Ising model on the stacked kagome lattice, with J₁, J₁′, J₃ and h

The infinite stacked kagome lattice consists of the integer points (x, y, z) with x and y not both even, with metric R² = x² + xy + y² + z². Each site has a spin σ = ±1, and H = Σ J σᵢσⱼ − Σ h σᵢ, counting each pair once, with couplings labelled by symmetry class.

class | R² | example | pairs per site
1 | 1 | (1,0,0) to (0,1,0), Δz = 0 | 2
1′ | 1 | (1,0,0) to (1,0,1), Δz = ±1 | 1
3 | 3 | (−1,0,0) to (0,1,0) | 2

Bound the ground-state energy per site, E₀, for (J₁, J₁′, J₃, h) = (5, 1, 2, 5), (3, 2, 1, 1), (5, 3, −1, 4) and (5, −2, −2, 1).

With spatial averages M = ⟨σ⟩ and C = ⟨σᵢσⱼ⟩, the energy per site is E = 2J₁C₁ + J₁′C₁′ + 2J₃C₃ − hM. An inequality that holds in every state of a small cluster can be averaged over all the cluster's symmetry images. That makes it a linear constraint on these moments in any configuration, periodic or not. Below, a, b, c, … are the values on a cluster's sites, in order, and brackets give the classes of their pairs. Each step adds a constraint that the last optimum violates, and minimizes E again. The steps were picked from a wider search, with the final certificate known.

For (5, 1, 2, 5), E = −5M + 10C₁ + C₁′ + 4C₃. Term by term, E ≥ −20 at the moments (M, C₁, C₁′, C₃) = (1, −1, −1, −1).
On the pair a (1,0,0), b (0,1,0) [in class 1], L₁ = ⟨(1−a)(1−b)⟩ = 1 − 2M + C₁ ≥ 0. It was −2 at the last optimum; now linear programming gives E ≥ −15 at (0, −1, −1, −1).
On the equilateral triangle a (1,0,0), b (0,1,0), c (1,1,0) [all pairs in class 1], ⟨(a+b+c)²⟩ = 3 + 6C₁ ≥ 1, as the sum is odd, so L₂ = 1 + 3C₁ ≥ 0. It was −2; now E ≥ −10 at (1/3, −1/3, −1, −1).
On (−1,0,0), (0,1,0) [in class 3], L₃ = ⟨(1−a)(1−b)⟩ = 1 − 2M + C₃ ≥ 0. It was −2/3; now E ≥ −25/3 at (0, −1/3, −1, −1).
On (1,−1,0), (−1,0,0), (0,1,0) [all pairs in class 3], (a+b+c)² ≥ 1 gives L₄ = 1 + 3C₃ ≥ 0. It was −2; now E ≥ −22/3 at (1/3, −1/3, −1, −1/3).
On (1,0,0), (1,0,1) [in class 1′], L₅ = ⟨(1−a)(1−b)⟩ = 1 − 2M + C₁′ ≥ 0. It was −2/3; now E ≥ −20/3 at (1/3, −1/3, −1/3, −1/3).
The certificate is E + 20/3 = (3/2)L₁ + (17/6)L₂ + (4/3)L₄ + L₅, in which no term is negative. From above, a search of periodic cells suggests σ = −1 only at (1,0,0), (1,1,1), with periods (2,0,0), (0,2,0), (0,0,2) (6-site cell). Per cell 8 of 12, 4 of 6 and 8 of 12 pairs are antiparallel, which matches the optimum, so E₀ = −20/3.
Relative to the ordering energy (a uniformly random configuration’s energy minus this one’s), 20/3, the gap went 200%, 125%, 50%, 25%, 10%, 0, and dropping one constraint reopens it to 85% (L₂), 25% (L₄) or 10% (L₅). Dropping just L₁ costs nothing. For general couplings the multipliers are (h − 2J₁′)/2 on L₁, (4J₁ + 2J₁′ − h)/6 on L₂, 2J₃/3 on L₄ and J₁′ on L₅. Varying h alone, the proof holds for 2 ≤ h ≤ 22. Below 2 the structure is beaten by σ = −1 only where y + z ≡ 0 mod 2 (6-site cell), with moments (0, −1/3, −1, −1/3).

For (3, 2, 1, 1), E = −M + 6C₁ + 2C₁′ + 2C₃. With L₁ to L₅, E ≥ −14/3 at (0, −1/3, −1, −1/3).
The certificate is E + 14/3 = 2L₂ + (2/3)L₄ + (1/2)L₅ + (3/2)(1 + C₁′). Take σ = −1 only where y + z ≡ 0 mod 2 (6-site cell). Per cell 8 of 12, 6 of 6 and 8 of 12 pairs are antiparallel, which matches the optimum, so E₀ = −14/3.
Relative to the ordering energy, 14/3, dropping one constraint reopens the gap to 86% (L₂), 29% (L₄) or 7.1% (L₅). The simpler choice of σ = −1 only where x + y ≡ 0 mod 2 (3-site cell) has moments (1/3, −1/3, 1, −1/3), so the certificate's nonzero terms are L₅ = 4/3 and 1 + C₁′ = 2, and it lies (1/2)·(4/3) + (3/2)·2 = 11/3 above the lower bound.

For (5, 3, −1, 4), E = −4M + 10C₁ + 3C₁′ − 2C₃. With L₁ to L₅, E ≥ −25/3 at (0, −1/3, −1, 1).
The certificate is E + 25/3 = (10/3)L₂ + 2L₅ + (1 + C₁′) + 2(1 − C₃). Take σ = −1 only where 2x − 2y + 3z ≡ 0, 1, 2 mod 6 (18-site cell). Per cell 24 of 36, 18 of 18 and 0 of 36 pairs are antiparallel, which matches the optimum, so E₀ = −25/3.
Relative to the ordering energy, 25/3, dropping one constraint reopens the gap to 80% (L₂) or 16% (L₅). For general couplings the multipliers are 2J₁/3 on L₂, h/2 on L₅, (2J₁′ − h)/2 on (1 + C₁′) and −2J₃ on (1 − C₃). Varying h alone, the proof holds for 0 ≤ h ≤ 6. Above 6 the structure is beaten by σ = −1 only where x − y + z ≡ 0 mod 3 (9-site cell), with moments (1/3, −1/3, −1/3, 1).

For (5, −2, −2, 1), E = −M + 10C₁ − 2C₁′ − 4C₃. With L₁ to L₅, E ≥ −29/3 at (1/3, −1/3, 1, 1).
The certificate is E + 29/3 = (1/2)L₁ + (19/6)L₂ + 2(1 − C₁′) + 4(1 − C₃). Take σ = −1 only where x − y ≡ 0 mod 3 (9-site cell). Per cell 12 of 18, 0 of 9 and 0 of 18 pairs are antiparallel, which matches the optimum, so E₀ = −29/3.
Relative to the ordering energy, 29/3, dropping one constraint reopens the gap to 6.9% (L₁) or 66% (L₂). As M = 1/3 − (1/2)L₁ + (1/6)L₂, any configuration within ε of E₀ has 1/3 − ε ≤ M ≤ 1/3 + (1/19)ε.

The searches whose results were kept took 0.8 s.